Classical Heisenberg spins on the Shastry–Sutherland lattice, with J₁, J₂, J₅ and J₆

The infinite Shastry–Sutherland lattice has sites (1,−2), (−2,−1), (2,1), (−1,2), repeated with periods (6,0) and (0,6), with metric R² = x² + y². Each site has a classical unit vector S in three dimensions, and H = Σ J Sᵢ·Sⱼ, counting each pair once, with couplings labelled by symmetry class.

class | R² | example | pairs per site
1 | 8 | (4,−1) to (2,1) | 1/2
2 | 10 | (2,1) to (−1,2) | 2
5 | 34 | (1,−2) to (−4,1) | 2
6 | 36 | (−4,1) to (2,1) | 2

Bound the ground-state energy per site, E₀, for (J₁, J₂, J₅, J₆) = (−3, 3, −1, −1), (20, 11, 5, 4), (−20, 17, 8, 18) and (4, −2, 1, −1).

Decimal bounds are rounded outwards (lower ones down, upper ones up). Gaps come from the printed bounds.

The Luttinger–Tisza method relaxes |S| = 1 on every site to ⟨|S|²⟩ = 1 on average. The energy is then a quadratic form in Fourier modes, so E₀ ≥ min λ(k), where λ is the lowest eigenvalue of Λ = ½ Σ J e^(ik·r), summed over the separations r from one sublattice to another. Here k·r = ux + vy, and the sublattices are those of (2,1), (1,−2), (−1,2) and (−2,−1). The nonzero upper entries are
Λ₁₁ = Λ₂₂ = Λ₃₃ = Λ₄₄ = J₆(cos 6u + cos 6v)
Λ₁₂ = Λ₃₄ = (1/2)J₂(e^(i(−u+3v)) + e^(i(−u−3v))) + (1/2)J₅(e^(i(5u+3v)) + e^(i(5u−3v)))
Λ₁₃ = Λ₂₄ = (1/2)J₂(e^(i(3u+v)) + e^(i(−3u+v))) + (1/2)J₅(e^(i(3u−5v)) + e^(i(−3u−5v)))
Λ₁₄ = (1/2)J₁ e^(i(2u−2v))
Λ₂₃ = (1/2)J₁ e^(i(−2u−2v))

Symmetric points of the zone, with some exact eigenvalues, are:
k₁ = (0°, 0°): (J₁ − 4J₂ − 4J₅ + 4J₆)/2, (4J₆ − J₁)/2 (×2), (J₁ + 4J₂ + 4J₅ + 4J₆)/2
k₂ = (30°, 0°)
k₃ = (30°, 30°): (−J₁ − 4J₆)/2 (×2), (J₁ − 4J₆)/2 (×2)

For (−3, 3, −1, −1), in terms of each class's mean C = ⟨Sᵢ·Sⱼ⟩, the energy per site is E = −(3/2)C₁ + 6C₂ − 2C₅ − 2C₆ ≥ −23/2. A squared sum of the spins a, b, c, … of a cluster is never negative, and averaging it over the cluster's symmetry images constrains these means. Brackets give the classes of its pairs. Elaborate squares can do better than simple ones, but are listed only where they match the best bound from λ.
On the triangle a (4,−1), b (2,1), c (−1,2) [ab in class 1; bc in 2; ac in 5], ⟨|2b + c − a|²⟩ = 6 − 4C₁ + 4C₂ − 2C₅, so L₁ = 3 − 2C₁ + 2C₂ − C₅ ≥ 0.
On the triangle a (−4,1), b (2,1), c (1,4) [bc in 2; ac in 5; ab in 6], ⟨|2b + c − a|²⟩ = 6 + 4C₂ − 2C₅ − 4C₆, so L₂ = 3 + 2C₂ − C₅ − 2C₆ ≥ 0.
On (1,−2), (2,1), (1,4) [ab, bc in 2; ac in 6], ⟨|a + 2b + c|²⟩ = 6 + 8C₂ + 2C₆, so L₃ = 3 + 4C₂ + C₆ ≥ 0. So E + 15/2 = (3/4)L₁ + (5/4)L₂ + (1/2)L₃ ≥ 0.
In floating point, λ = −15/2, −4.2720, 1/2 at the symmetric points. The least found is −15/2, at k₁.
Collinear spins at azimuth k·r + φ on the site at r (one φ for each sublattice), with k = (0°, 0°), φ = (0°, 180°, 180°, 0°), all at polar angle 90° (as whenever none is given), have C = (1, −1, −1, 1) and E = −15/2. So E₀ = −15/2. Relative to the size of the upper bound, the gaps were 53% (bonds) and 0 (squares). The lower bound used only ⟨|S|²⟩ = 1, so it holds for every mode. The uniform mode has eigenvalue 1/2, so at magnetization M, E ≥ −15/2 + 8M², and a field h ≥ 16, which adds −hM, saturates the spins.

For (20, 11, 5, 4), E = 10C₁ + 22C₂ + 10C₅ + 8C₆ ≥ −50.
On a (4,−1), b (2,1), c (−1,2), d (1,4) [ab, cd in 1; bc, bd in 2; ac, ad in 5], ⟨|a + b + c + d|²⟩ = 4 + 4C₁ + 4C₂ + 4C₅, so L₄ = 1 + C₁ + C₂ + C₅ ≥ 0.
On a (−4,1), b (2,1), c (−1,2), d (1,4) [cd in 1; ac, bc, bd in 2; ad in 5; ab in 6], ⟨|a + b + c + d|²⟩ = 4 + 2C₁ + 6C₂ + 2C₅ + 2C₆, so L₅ = 2 + C₁ + 3C₂ + C₅ + C₆ ≥ 0. So E + 18 = 4L₄ + 6L₅ + 2(1 + C₆) ≥ 0.
Here λ = −14, −11.6619, −18 at the symmetric points. The least found is −18, at k₃.
Coplanar spins with k = (30°, 30°), φ = (0°, 180°, 120°, 180°) have C = (−1, 0, 0, −1) and E = −18. So E₀ = −18. The gaps were 178% (bonds) and 0 (squares).

For (−20, 17, 8, 18), E = −10C₁ + 34C₂ + 16C₅ + 36C₆ ≥ −96.
On a (1,−2), b (−4,1), c (2,1), d (1,4) [ac, cd in 2; ab, bd in 5; ad, bc in 6], ⟨|a + b + c + d|²⟩ = 4 + 4C₂ + 4C₅ + 4C₆, so L₆ = 1 + C₂ + C₅ + C₆ ≥ 0.
On the sites of L₅, ⟨|a + b + c − d|²⟩ = 4 − 2C₁ + 2C₂ − 2C₅ + 2C₆, so L₇ = 2 − C₁ + C₂ − C₅ + C₆ ≥ 0. So E + 46 = 25L₆ + 9L₇ + (1 − C₁) + 2(1 + C₆) ≥ 0.
Here λ = −24, −13.4536, −46 at the symmetric points. The least found is −46, at k₃.
Coplanar spins with k = (30°, 30°), φ = (0°, 0°, 120°, 0°) have C = (1, 0, 0, −1) and E = −46. So E₀ = −46. The gaps were 109% (bonds) and 0 (squares).

For (4, −2, 1, −1), E = 2C₁ − 4C₂ + 2C₅ − 2C₆ ≥ −10.
On (2,1), (−1,2), (1,4) [bc in 1; ab, ac in 2], L₈ = ⟨|b + c − a|²⟩ = 3 + 2C₁ − 4C₂ ≥ 0.
On the sites of L₂, L₉ = ⟨|a − b + c|²⟩ = 3 − 2C₂ + 2C₅ − 2C₆ ≥ 0.
On the sites of L₅, ⟨|a − b + c + d|²⟩ = 4 + 2C₁ − 2C₂ + 2C₅ − 2C₆, so L₁₀ = 2 + C₁ − C₂ + C₅ − C₆ ≥ 0. So E + 5 = (1/2)L₈ + (1/2)L₉ + L₁₀ ≥ 0.
Here λ = −4, −3.6056, 0 at the symmetric points. The least found is −4.4317, at k = (7.9°, 7.9°). A grid of N steps along each reciprocal period misses at most B(2π/N)²/8, where B sums bounds on Λ's second derivatives in those phases. With B = 49/9, the grids N = 8, 64, 8192 (refined only where needed, in interval arithmetic) have the least λ = −4.4291, −4.43025, −4.43165, and so prove E₀ ≥ −4.85, −4.4369, −4.4317. The eigenvector there would need |S|² = (0.38, 1.62, 1.62, 0.38) on the sublattices.
Coplanar spins with k = (11°, 0°), φ = (0°, 103.5°, 0°, 103.5°) have C = (−0.580703, 0.397526, −0.045874, 0.703368) and E ≤ −4.2499. Noncoplanar spins with k = (8.2°, 8.2°), φ = (0°, 63.9°, −63.9°, 0°) and polar angles (32.4°, 90°, 90°, 147.6°) have C = (−0.6845, 0.2745, −0.1253, 0.7770) and E ≤ −4.2716. So −4.4317 ≤ E₀ ≤ −4.2716. The gaps were 134% (bonds), 17% (squares) and 3.7% (Luttinger–Tisza).